A three-state model of the dipole moment μ_z of fulminic acid, bounded by hand

Fulminic acid, HCNO, is linear, in the order H–C–N–O along z. It has C–H = 1.07 Å, C–N = 1.17 Å and N–O = 1.20 Å. Take the Coulomb Hamiltonian Ĥ of 8 electrons (14 more are frozen) in 8 orbitals: 1π⁴ 2π⁴ of Hartree–Fock (RHF) in cc-pVDZ, and the lowest 4 of the 5 virtual combinations closest to the STO-3G space. A is the dipole moment μ_z, Σqz over all charges q, about the centre of nuclear charge (in D).

Keep only the RHF determinant Φ and the normalized parts 2π² → 3π² of ĤΦ and 2π → 3π of AΦ. In that order, rounding defines a finite model. With rows separated by semicolons, the energy above Φ's, in 0.01 Eh, is
H = [0, 26, 0; 26, 123, 15; 0, 15, 67],
and A = −4.11 + 0.1B, with
B = [0, 0, 75; 0, 59, 91; 75, 91, 29].
Enclose ⟨B⟩ in the lowest eigenvector ψ of H, whose eigenvalue is E₀. Bounds are rounded outwards.

The bounds on s² and 2sΔ, and the second proof's energy U, are rounded up before they are used. Widths and the percentage come from the printed numbers.

Without its first row and column, H has Gershgorin discs that start at 123 − 15 = 108 and 67 − 15 = 52. By interlacing, its second eigenvalue is at least β = 52. The discs of B give −137 ≤ B ≤ 195. A trial vector with mean energy U and variance σ² is within an angle of ψ whose sine s obeys s² ≤ σ²/(σ² + (β − U)²). If B has mean b and variance Δ² in it, splitting ψ along and across it gives b − 2sΔ − s²(b + 137) ≤ ⟨B⟩ ≤ b + 2sΔ + s²(195 − b).

Φ itself has U = b = 0, σ² = 26² = 676 and Δ² = 75² = 5625. So s² ≤ 676/(676 + 52²) ≈ 0.200, 2sΔ ≤ 67.1, and ⟨B⟩ lies in [−95, 107].

First-order perturbation theory gives (1, −26/123, 0/67), and 20 times that rounds to v = (20, −4, 0). Then v·v = 416, Hv = (−104, 28, −60) and Bv = (0, −236, 1136), so U = −2192/416 ≈ −5.26923, σ² = 15200/416 − U² ≈ 8.7737, b = 944/416 ≈ 2.269 and Δ² = 1346192/416 − b² ≈ 3231. So s² ≤ 8.7737/(8.7737 + 57.269²) ≈ 0.00267, 2sΔ ≤ 5.88, and ⟨B⟩ lies in [−4, 9].

Correcting each entry but the first by its residual over H_ii − U gives (20, −4 − 6.9/128.3, 60/72.3), and 5 times that rounds to v = (100, −20, 4). Then v·v = 10416, Hv = (−520, 200, −32) and Bv = (300, −816, 5796), so U = −56128/10416 ≈ −5.388633, σ² = 311424/10416 − U² ≈ 0.86125, b = 69504/10416 ≈ 6.673 and Δ² = 34349472/10416 − b² ≈ 3253. So s² ≤ 0.86125/(0.86125 + 57.389²) ≈ 0.000262, 2sΔ ≤ 1.85, and ⟨B⟩ lies in [4.7, 8.6].

Correcting each entry but the first by its residual over H_ii − U gives (100, −20 − 92.2/128.4, 4 + 10.4/72.4), and 5 times that rounds to v = (500, −104, 21). Then v·v = 261257, Hv = (−2704, 523, −153) and Bv = (1575, −4225, 28645), so U = −1409605/261257 ≈ −5.3954727, σ² = 7608554/261257 − U² ≈ 0.011746, b = 1828445/261257 ≈ 6.999 and Δ² = 840867275/261257 − b² ≈ 3170. So s² ≤ 0.011746/(0.011746 + 57.395²) ≈ 3.57×10⁻⁶, 2sΔ ≤ 0.213, and ⟨B⟩ lies in [6.78, 7.22].

A second proof needs no gap. If H + λB − L is positive, its mean in ψ gives λ⟨B⟩ ≥ L − E₀ ≥ L − U, with U = −5.39547 from the last v. Each L is just under the lowest eigenvalue of H + λB, found numerically, at the best of 12 round λ of each sign. For λ = 0.002 and L = −5.38157 that matrix is [5.38157, 26, 0.15; 26, 128.49957, 15.182; 0.15, 15.182, 72.43957]. Eliminating from the last row up, exactly but shown rounded, leaves [5.381259, 25.968563; 25.968563, 125.317702], and finally 5.381259 − 25.968563²/125.317702 ≈ 6×10⁻⁶. All pivots are positive, so ⟨B⟩ ≥ (−5.38157 + 5.39547)/0.002 = 6.95.

For λ = −0.002 and L = −5.40998 that matrix is [5.40998, 26, −0.15; 26, 128.29198, 14.818; −0.15, 14.818, 72.35198]. Eliminating from the last row up, exactly but shown rounded, leaves [5.409669, 26.030721; 26.030721, 125.257189], and finally 5.409669 − 26.030721²/125.257189 ≈ 1×10⁻⁵. All pivots are positive, so ⟨B⟩ ≤ (−5.40998 + 5.39547)/(−0.002) = 7.255.

The second proof's interval is 1.4 times narrower than the first proof's best. Together they put ⟨B⟩ in [6.95, 7.22], and this model's ⟨A⟩ in [−3.415, −3.388] D. Diagonalization (uncertified) gives E₀ = −5.39558, a second eigenvalue of 63.8 against β = 52, and ⟨B⟩ = 7.101, of whose size the width is 3.8%. With all ¹A₁ states of these orbitals, ⟨A⟩ would be −3.57; the bounds cover neither the truncation nor the rounding.